Consistent marginals for the spin-(1, 5/2) Ising–Heisenberg bond-alternating chain with single-ion anisotropy and a staggered field along z

Each cell n ∈ ℤ has spins aₙ and bₙ of lengths 1 and 5/2 (ħ = 1), and

H = Σₙ [aᶻₙbᶻₙ + 0.75 bₙ·aₙ₊₁ + (aᶻₙ)² + (bᶻₙ)² + 0.1 aᶻₙ − 0.1 bᶻₙ].

Bound the ground-state energy per cell, e, by requiring a cluster's density matrix to look translation invariant.

Gaps and percentages come from the printed, rounded numbers, unless stated otherwise.

On the consecutive sites b₁, a₂, b₂, a₃ (written b₁…a₃), sharing each term equally among its copies gives

K = aᶻ₂bᶻ₂ + (3/8) (b₁·a₂ + b₂·a₃) + (1/2) [(aᶻ₂)² + (aᶻ₃)² + (bᶻ₁)² + (bᶻ₂)²] + (1/20) (aᶻ₂ + aᶻ₃) − (1/20) (bᶻ₁ + bᶻ₂),

whose translates add up to H. The lowest sectors of K begin at −1.457 for total Sᶻ = −1 (43 states), −1.678 for 0 (46) and −1.518 for 1 (43). So e ≥ −1.678 (bounds are verified and rounded outwards). Averaged over translations, the true state has the same reduced density matrix (marginal) on b₁a₂ and b₂a₃, and minimizing ⟨K⟩ under that condition raises the bound to −1.576. To see what matters, each row below requires one more operator to have the same mean on all its copies in the cluster. Each was picked for its gain and simplicity, from up to 13 tried at that step.

operator | copies' means in the previous optimal density matrix | e ≥ | part of the full gain so far | lost if only this row is dropped (from unrounded values)
(bₙ·aₙ₊₁)² | 9.29, 11.84 | −1.586 | 90% | 0.3%
(aᶻₙ)² | 0.47, 0.39 | −1.579 | 97% | 9%
(bᶻₙ)² | 0.481, 0.506 | −1.576 | 100% | 3%

The multipliers of these conditions add terms that cancel between translates. Rounded, they give the certificate

K′ = aᶻ₂bᶻ₂ + 0.375 b₁·a₂ + 0.375 b₂·a₃ + 0.75 (aᶻ₂)² + 0.25 (aᶻ₃)² + 0.25 (bᶻ₁)² + 0.75 (bᶻ₂)² + 0.05 aᶻ₂ + 0.05 aᶻ₃ − 0.05 bᶻ₁ − 0.05 bᶻ₂.

The multiplier of (bₙ·aₙ₊₁)² rounds to zero. The lowest sectors of K′ begin at −1.518 for total Sᶻ = −1, −1.576 for 0 and −1.581 for 1. So e ≥ −1.581. The last row's −1.576 uses the multipliers before rounding, in a separate certificate.

Matrix-product states of bond dimension χ give e ≤ −1.360 (χ = 2), −1.5524 (χ = 4) and −1.5525 (χ = 8 to 32). The best product state found has −0.7962, so the correlation energy is about 0.7563. The table's three lower bounds impose no condition, equal means for the terms of H, and equal marginals. The gap from the third to −1.5525 is given relative to the correlation energy.

best cluster tried of each length | states | no condition | terms of H | marginals | gap | time
b₁a₂b₂ | 108 | −1.707 | −1.621 | −1.617 | 8.5% | 0.1 s
b₁…a₃ | 324 | −1.678 | −1.576 | −1.576 | 3.1% | 0.3 s
b₁…b₃ | 1944 | −1.662 | −1.573 | −1.55611 | 0.48% | 5 s

Hence −1.55611 ≤ e ≤ −1.5525. The lower bound comes from the marginals on b₁…b₃, by a separate certificate that is not printed. On b₁…b₃, operators outside H close 82% of the gap left at −1.573.

uncertified mean | optimum on 4 spins | on 5 | trial state
aᶻₙbᶻₙ | −0.166 | −0.129 | −0.117
bₙ·aₙ₊₁ | −3.083 | −3.079 | −3.077
(aᶻₙ)² | 0.434 | 0.423 | 0.420
(bᶻₙ)² | 0.487 | 0.479 | 0.471
aᶻₙ | −0.092 | −0.090 | −0.095
bᶻₙ | 0.092 | 0.109 | 0.095
(bₙ·aₙ₊₁)² | 10.897 | 10.923 | 10.918

The optimum has entropy 1.00 bits on b₁…a₃ but 1.12 on b₁a₂, a drop that no translation-invariant state can have. On b₁…b₃ the drop is 0.040 bits.

With coefficient g on O = −aᶻₙ + bᶻₙ, equal marginals within b₁…a₃ and freshly optimized trial states with χ ≤ 16 give:

g | e ≥ | e ≤ | product state | gap | ⟨O⟩ at the optimum | in the trial state
−0.05 | −1.569 | −1.545 | −0.787 | 3.2% | 0.092 | 0.095
−0.1 | −1.576 | −1.5525 | −0.7962 | 3.1% | 0.184 | 0.189
−0.15 | −1.588 | −1.564 | −0.812 | 3.2% | 0.289 | 0.283
−0.2 | −1.606 | −1.580 | −0.834 | 3.5% | 0.410 | 0.375
−0.3 | −1.659 | −1.636 | −0.895 | 3.1% | 0.669 | 0.666